Relaxation rate of a facilitated spin chain

In equilibrium the sites of an infinite chain independently hold 0 or 1, with probabilities 1/4 and 3/4. Site i is redrawn at rate 1 if at least one of the sets {i − 1, i + 1, i + 2} and {i + 1, i + 2, i + 3} holds only 1's, and is frozen otherwise. Bound the generator's gap Δ.

All bounds are rounded outwards (lower ones down, upper ones up). The percentage width comes from the printed bounds, as does the percentage after “at least”, which is rounded down.

Minus the generator is H = Σhᵢ, where hᵢ = g(1 − average over site i), and the rate g depends on the context, which is written with a dot for that site. A site with 111 on its right is always mobile, so that string can spread to free any site, and only constants are invariant.

On 2 free sites (in parentheses) between fixed ones, the nonzero blocks of H are
0(00,01,10,11)111 (and 1 more with this spectrum): [[3,−3,0,0], [−1,4,0,−3], [0,0,3,−3], [0,−1,−1,2]]/4, eigenvalues 0, 1/2, 1, 3/2
0(01,10,11)110 (and 1 more with this spectrum): [[3,0,−3], [0,3,−3], [−1,−1,2]]/4, eigenvalues 0, 3/4, 5/4
1(01,11)100 (and 1 more with this spectrum): [[3,−3], [−1,1]]/4, eigenvalues 0, 1

On 3 free sites, the nonzero blocks of H are
0(000,001,010,011,100,101,110,111)111 (and 1 more with this spectrum): [[3,−3,0,0,0,0,0,0], [−1,4,0,−3,0,0,0,0], [0,0,3,−3,0,0,0,0], [0,−1,−1,5,0,0,0,−3], [0,0,0,0,3,−3,0,0], [0,0,0,0,−1,4,0,−3], [0,0,0,0,0,0,3,−3], [0,0,0,−1,0,−1,−1,3]]/4, characteristic polynomial x(2x − 1)(x − 1)(2x − 3)(8x² − 12x + 3)(8x² − 20x + 9), eigenvalues 0, (3 − √3)/4, 1/2, (5 − √7)/4, 1, …
0(001,010,011,101,110,111)110 (and 1 more with this spectrum): [[3,0,−3,0,0,0], [0,3,−3,0,0,0], [−1,−1,5,0,0,−3], [0,0,0,3,0,−3], [0,0,0,0,3,−3], [0,0,−1,−1,−1,3]]/4, characteristic polynomial x(4x − 3)²(4x − 5)(4x² − 9x + 3), eigenvalues 0, (9 − √33)/8, 3/4 (×2), 5/4, (9 + √33)/8
0(011,101,111)100 (and 3 more with this spectrum): [[3,0,−3], [0,3,−3], [−1,−1,2]]/4, eigenvalues 0, 3/4, 5/4
1(011,111)000 (and 3 more with this spectrum): [[3,−3], [−1,1]]/4, eigenvalues 0, 1

Upper bounds. A test function Σₓe^(ikx)uₓ gives Δ ≤ f/S, its Dirichlet form over its variance, per site. Below, [w] is 1 where the string w occurs and 0 elsewhere. For u = [000000] at k = 0, f sums probability × rate × |change|² over one direction of each move that contributes: 00000(1→0)111 81/262144 × 1/4 × 1. S is the Fourier sum of the covariances at all distances, and both come from unrounded values. The best few distinct bounds from each length of string, with k the best multiple of π/2 or π/3 for each u:
u | mean | covariance at distance 0, 1, … | k | S | f | Δ ≤
[0] | 1/4 | 3/16 | 0 | 3/16 | 405/4096 | 135/256
[00] | 1/16 | 15/256, 3/256 | 0 | 21/256 | 81/4096 | 27/112
[10] | 3/16 | 39/256, −9/256 | π | 57/256 | 81/1024 | 27/76
[000] | 1/64 | 63/4096, 15/4096, 3/4096 | 0 | 99/4096 | 81/16384 | 9/44
[100] | 3/64 | 183/4096, −9/4096, −9/4096 | π/2 | 201/4096 | 243/16384 | 81/268
[0000] | 1/256 | 255/65536, 63/65536, 15/65536, 3/65536 | 0 | 417/65536 | 81/65536 | 27/139
[00000] | 1/1024 | 0.000976, 0.000243, 0.0000601, 0.0000143, … | 0 | 1695/1048576 | 81/262144 | 108/565
[000000] | 1/4096 | 0.000244, 0.0000610, 0.0000152, 3.76×10⁻⁶, … | 0 | 6813/16777216 | 81/1048576 | 144/757
Optimizing u on 2, 3, 7, 9 sites (2, 4, 64, 256 parameters, 0.2 s) gives Δ ≤ 0.240, 0.182, 0.102, 0.0870 at k = 0.

Lower bounds. Let εₘ be the least nonzero level of m consecutive terms with the worst fixed boundary. Terms more than 3 apart commute, so their products are ≥ 0, and ‖h‖ ≤ 1. Squaring the block and adding its translates, as Knabe did, then gives Δ ≥ (mεₘ − 3²)/(m − 3), which no length below makes positive. More flexibly, a semidefinite program makes Σᵢⱼhᵢhⱼ/(m − |i − j|) − γΣhᵢ/m + Y⊗1 − 1⊗Y ≥ 0 on the block, where Y acts on the excited states of m − 1 terms, within each class of strings that they connect. Over all translates Y cancels and only distant products are missing, so H² ≥ γH and Δ ≥ γ.
m | largest matrix | εₘ ≥ | that boundary | unknowns in Y | γ | seconds
4 | 16 | 0.2159 | 0…111 | 102 | fails (≈ −0.19) | 0.04
5 | 32 | 0.1638 | 0…111 | 462 | fails (≈ −0.025) | 0.2
6 | 64 | 0.1340 | 0…111 | 1975 | 0.0131 | 3
7 | 128 | 0.1159 | 0…111 | 8185 | 0.0294 | 109
8 | 256 | 0.1036 | 0…111 | – | not run | 0.1

What mattered at m = 6. Each version of that inequality is limited by a worst block state (uncertified), whose products at distance 0, 1, … add up to about the best γ, in units of its energy. With Y = 0 it has 27, 20, 16, 18, 11, 8% of its energy on successive terms, whereas Y forces equal shares.
version | % of its energy in the leading contexts | products by distance | γ
Y = 0 | 0·111: 63, 1·111: 36, 1·110: 1 | 1.000, −0.379, −0.341, −0.602, 0.066, 0.010 | none
no products beyond distance 3 | 1·111: 51, 0·111: 43, 1·110: 6 | 1.000, −0.373, −0.519, −0.253 | none
full | 0·111: 54, 1·111: 41, 1·110: 5 | 1.0000, −0.3888, −0.4288, −0.2316, 0.0523, 0.0101 | 0.0131

So 0.0294 ≤ Δ ≤ 0.0870, a width of 66% of the upper bound. The level ε₈ exceeds Δ by at least 19%.